Smearing bounds for an electron gas in four bands

Point charges Z fill space on a rigid background of charge density −3/(4πr_s³), with Coulomb forces, in Hartree units. We bound the ground-state energy per particle, ε, at r_s = 0.4, 1.5, 6 and 20.

Species | Fixed share | Z | Principal masses | Statistics
A | 0.1 | 1 | 1, 1, 20 | Fermi, six flavours
B | 0.5 | 1 | 2 | Fermi, four flavours
C | 0.3 | 1 | 4, 4, 80 | Fermi, six flavours
D | 0.1 | 1 | 8 | Fermi, two flavours

Bounds are rounded outwards (lower ones down, upper ones up), and each species' trial energy is rounded up. Gaps come from the printed numbers.

Following Lieb and Narnhofer, smear each charge over a radius R, with a share Q(y) of it within yR. By Newton's theorem that lowers the repulsion, and with the self-energies Z²α/R added the electrostatic energy is positive. Here α = (1 + ∫₀¹Q²/y² dy)/2. The background costs ZβR²/(2r_s³) more, with β = ∫₀¹y² dQ. The best R = r_s∛(Zα/β) bounds the potential energy by −cZ^(5/3)/r_s, where c = (3/2)∛(α²β).

(a) The density ∝ (1 + 5y²)(1 − y³) has Q = (8/13)y³ + (24/13)y⁵ − (4/13)y⁶ − (15/13)y⁸, so Q²/y² = (64/169)y⁴ + (384/169)y⁶ − (64/169)y⁷ + (576/169)y⁸ − (432/169)y⁹ + (16/169)y¹⁰ − (720/169)y¹¹ + (120/169)y¹² + (225/169)y¹⁴. Then 2α = 1 + 64/845 + 384/1183 − 8/169 + 64/169 − 216/845 + 16/1859 − 60/169 + 120/2197 + 15/169 = 1076788/845845, and β = 24/65 + 120/91 − 3/13 − 12/13 = 243/455. So ∛(α/β) = 1.060 and c ≤ 0.9006.

(b) The density ∝ (1 + y)(1 − y⁶)/y has Q = (36/43)y² + (24/43)y³ − (9/43)y⁸ − (8/43)y⁹, so Q²/y² = (1296/1849)y² + (1728/1849)y³ + (576/1849)y⁴ − (648/1849)y⁸ − (1008/1849)y⁹ − (384/1849)y¹⁰ + (81/1849)y¹⁴ + (144/1849)y¹⁵ + (64/1849)y¹⁶. Then 2α = 1 + 432/1849 + 432/1849 + 576/9245 − 72/1849 − 504/9245 − 384/20339 + 27/9245 + 9/1849 + 64/31433 = 2467143/1728815, and β = 18/43 + 72/215 − 36/215 − 72/473 = 1026/2365. So ∛(α/β) = 1.180 and c ≤ 0.9068.

(c) The density ∝ y³(1 + 4y)(1 − y⁵) has Q = (77/145)y⁶ + (264/145)y⁷ − (42/145)y¹¹ − (154/145)y¹², so Q²/y² = (5929/21025)y¹⁰ + (40656/21025)y¹¹ + (69696/21025)y¹² − (6468/21025)y¹⁵ − (45892/21025)y¹⁶ − (81312/21025)y¹⁷ + (1764/21025)y²⁰ + (12936/21025)y²¹ + (23716/21025)y²². Then 2α = 1 + 539/21025 + 3388/21025 + 69696/273325 − 1617/84100 − 45892/357425 − 13552/63075 + 84/21025 + 588/21025 + 23716/483575 = 59520503/51297636, and β = 231/580 + 616/435 − 462/1885 − 132/145 = 2981/4524. So ∛(α/β) = 0.9584 and c ≤ 0.9080.

The uniform ball has α = β = 3/5 and c = 9/10, the best of these. Ideal Fermi seas, with the masses' geometric mean, bound the kinetic energy by (0.1 × 0.042162 + 0.5 × 0.21925 + 0.3 × 0.021925 + 0.1 × 0.029757)/r_s² = 0.12339/r_s². From above, fermions take the best of a Fermi sea, a polarized one and a polarized determinant of Gaussians on a bcc lattice. The species are either mixed but independent, or apart in neutral domains, and the table has each one's energy per particle.

r_s | 0.4 | 1.5 | 6 | 20
ε ≥, (a) | −1.481 | −0.5456 | −0.1467 | −0.04473
ε ≥, (b) | −1.496 | −0.5497 | −0.1478 | −0.04504
ε ≥, (c) | −1.499 | −0.5505 | −0.1480 | −0.04510
ε ≥, uniform balls | −1.479 | −0.5452 | −0.1466 | −0.04470
A mixed | −0.045 (sea) | −0.0877 (polarized) | −0.0426 (crystal) | −0.01640 (crystal)
B mixed | 0.649 (sea) | −0.0949 (sea) | −0.0677 (crystal) | −0.02714 (crystal)
C mixed | −0.356 (polarized) | −0.2156 (crystal) | −0.0767 (crystal) | −0.02618 (crystal)
D mixed | −0.374 (polarized) | −0.1859 (crystal) | −0.0578 (crystal) | −0.01891 (crystal)
ε ≤, mixed | 0.176 | −0.1394 | −0.0669 | −0.02495
A apart | 0.558 (sea) | −0.0904 (sea) | −0.0654 (crystal) | −0.03094 (crystal)
B apart | 1.267 (sea) | −0.0877 (sea) | −0.0776 (crystal) | −0.03293 (crystal)
C apart | −0.359 (sea) | −0.2617 (crystal) | −0.1071 (crystal) | −0.03785 (crystal)
D apart | −0.282 (sea) | −0.3105 (crystal) | −0.1131 (crystal) | −0.03884 (crystal)
ε ≤, apart | 0.554 | −0.1624 | −0.0887 | −0.03479
best gap/(0.9/r_s) | 74% | 64% | 39% | 22%